Local energies for two bosons and an impurity on an open chain of three sites

The bonds ⟨ij⟩ are 1–2, 2–3. Two bosons hop with amplitude −t and an impurity with −t′. Two bosons on one site have energy U, and each boson on the impurity's site adds V. Enclose the lowest eigenvalue E₀ for
  (a) t = 2; t′ = 1; U = 2; V = 2
  (b) t = 1; t′ = 4; U = 4; V = −1

Bounds are rounded outwards (lower ones down, upper ones up). Percentages come from the rounded numbers as printed.

(a) Let ψ depend on the particles' sites, in the order named. No off-diagonal element is positive, so by Perron–Frobenius some ground state is nonnegative and has every symmetry. Up to the site permutation (1 3), and exchanging the bosons, the amplitudes (with their weights) are ψ₁ on [1,1,1] (2), ψ₂ on [1,1,2] (2), ψ₃ on [1,1,3] (2), ψ₄ on [1,2,1] (4), ψ₅ on [1,2,2] (4), ψ₆ on [1,2,3] (4), ψ₇ on [1,3,1] (4), ψ₈ on [1,3,2] (2), ψ₉ on [2,2,1] (2), ψ₁₀ on [2,2,2] (1). The weight w counts the configurations that share an amplitude. H is symmetric for the squared norm Σ wψ², and ⟨H⟩ = Σ wψ(Hψ)/Σ wψ². On the amplitudes, H acts as
  (Hψ)₁ = 6ψ₁ − ψ₂ − 4ψ₄
  (Hψ)₂ = −ψ₁ + 2ψ₂ − ψ₃ − 4ψ₅
  (Hψ)₃ = −ψ₂ + 2ψ₃ − 4ψ₆
  (Hψ)₄ = −2ψ₁ + 2ψ₄ − ψ₅ − 2ψ₇ − 2ψ₉
  (Hψ)₅ = −2ψ₂ − ψ₄ + 2ψ₅ − ψ₆ − 2ψ₈ − 2ψ₁₀
  (Hψ)₆ = −2ψ₃ − ψ₅ − 2ψ₇ − 2ψ₉
  (Hψ)₇ = −2ψ₄ − 2ψ₆ + 2ψ₇ − ψ₈
  (Hψ)₈ = −4ψ₅ − 2ψ₇
  (Hψ)₉ = −4ψ₄ − 4ψ₆ + 2ψ₉ − ψ₁₀
  (Hψ)₁₀ = −8ψ₅ − 2ψ₉ + 6ψ₁₀
The row sums are 1, −4, −3, −5, −6, −7, −3, −6, −7, −4, so E₀ ≥ −7 (Gershgorin).

For any positive ψ, the lowest level is a weighted average of the entry-by-entry ratios Hψ/ψ, as the overlap of ψ with that nonnegative ground state shows. So the least ratio is a lower bound (Barta), while ⟨H⟩ is an upper bound. ψ = (2, 4, 4, 4, 5, 6, 4, 5, 6, 5) gives Hψ = (−8, −18, −20, −21, −28, −33, −17, −28, −33, −22), with ratios −4, −4.5, −5, −5.25, −5.6, −5.5, −4.25, −5.6, −5.5, −4.4. The least gives E₀ ≥ −28/5 = −5.6, and ⟨H⟩ = (−32 − 144 − 160 − 336 − 560 − 792 − 272 − 280 − 396 − 110)/(8 + 32 + 32 + 64 + 100 + 144 + 64 + 50 + 72 + 25) = −3082/591 ≤ −5.2148.

ψ = (4, 9, 9, 9, 12, 14, 8, 12, 14, 11) gives Hψ = (−21, −43, −47, −46, −63, −74, −42, −64, −75, −58), with ratios of about −5.25, −4.78, −5.22, −5.11, −5.25, −5.29, −5.25, −5.33, −5.36, −5.27. The least gives E₀ ≥ −75/14 ≥ −5.3572, and ⟨H⟩ = (−168 − 774 − 846 − 1656 − 3024 − 4144 − 1344 − 1536 − 2100 − 638)/(32 + 162 + 162 + 324 + 576 + 784 + 256 + 288 + 392 + 121) ≤ −5.2405.

Hence −5.3572 ≤ E₀ ≤ −5.2405, a gap of 2.2% of the trial energy's depth below the best unsymmetrized configuration (at 0). Numerically (uncertified) E₀ ≈ −5.2430, so the lower bound has 98% of the slack.

(b) Now
  (Hψ)₁ = 2ψ₁ − 4ψ₂ − 2ψ₄
  (Hψ)₂ = −4ψ₁ + 4ψ₂ − 4ψ₃ − 2ψ₅
  (Hψ)₃ = −4ψ₂ + 4ψ₃ − 2ψ₆
  (Hψ)₄ = −ψ₁ − ψ₄ − 4ψ₅ − ψ₇ − ψ₉
  (Hψ)₅ = −ψ₂ − 4ψ₄ − ψ₅ − 4ψ₆ − ψ₈ − ψ₁₀
  (Hψ)₆ = −ψ₃ − 4ψ₅ − ψ₇ − ψ₉
  (Hψ)₇ = −ψ₄ − ψ₆ − ψ₇ − 4ψ₈
  (Hψ)₈ = −2ψ₅ − 8ψ₇
  (Hψ)₉ = −2ψ₄ − 2ψ₆ + 4ψ₉ − 4ψ₁₀
  (Hψ)₁₀ = −4ψ₅ − 8ψ₉ + 2ψ₁₀
The row sums are −4, −6, −2, −8, −12, −7, −7, −10, −4, −10, so E₀ ≥ −12.

ψ = (2, 3, 2, 4, 6, 4, 3, 4, 3, 5) gives Hψ = (−16, −16, −12, −36, −50, −32, −27, −36, −24, −38), with ratios of about −8, −5.33, −6, −9, −8.33, −8, −9, −9, −8, −7.6. The least gives E₀ ≥ −9, and ⟨H⟩ = (−64 − 96 − 48 − 576 − 1200 − 512 − 324 − 288 − 144 − 190)/(8 + 18 + 8 + 64 + 144 + 64 + 36 + 32 + 18 + 25) = −3442/417 ≤ −8.2541.

ψ = (5, 6, 4, 14, 19, 12, 12, 16, 9, 15) gives Hψ = (−42, −50, −32, −116, −160, −101, −102, −134, −76, −118), with ratios of about −8.4, −8.33, −8, −8.29, −8.42, −8.42, −8.5, −8.375, −8.44, −7.87. The least gives E₀ ≥ −17/2 = −8.5, and ⟨H⟩ = (−420 − 600 − 256 − 6496 − 12160 − 4848 − 4896 − 4288 − 1368 − 1770)/(50 + 72 + 32 + 784 + 1444 + 576 + 576 + 512 + 162 + 225) = −2854/341 ≤ −8.3695.

Hence −8.5 ≤ E₀ ≤ −8.3695, a gap of 1.8% of the trial energy's depth below the best unsymmetrized configuration (at −1). Numerically E₀ ≈ −8.3719, so the lower bound has 98% of the slack.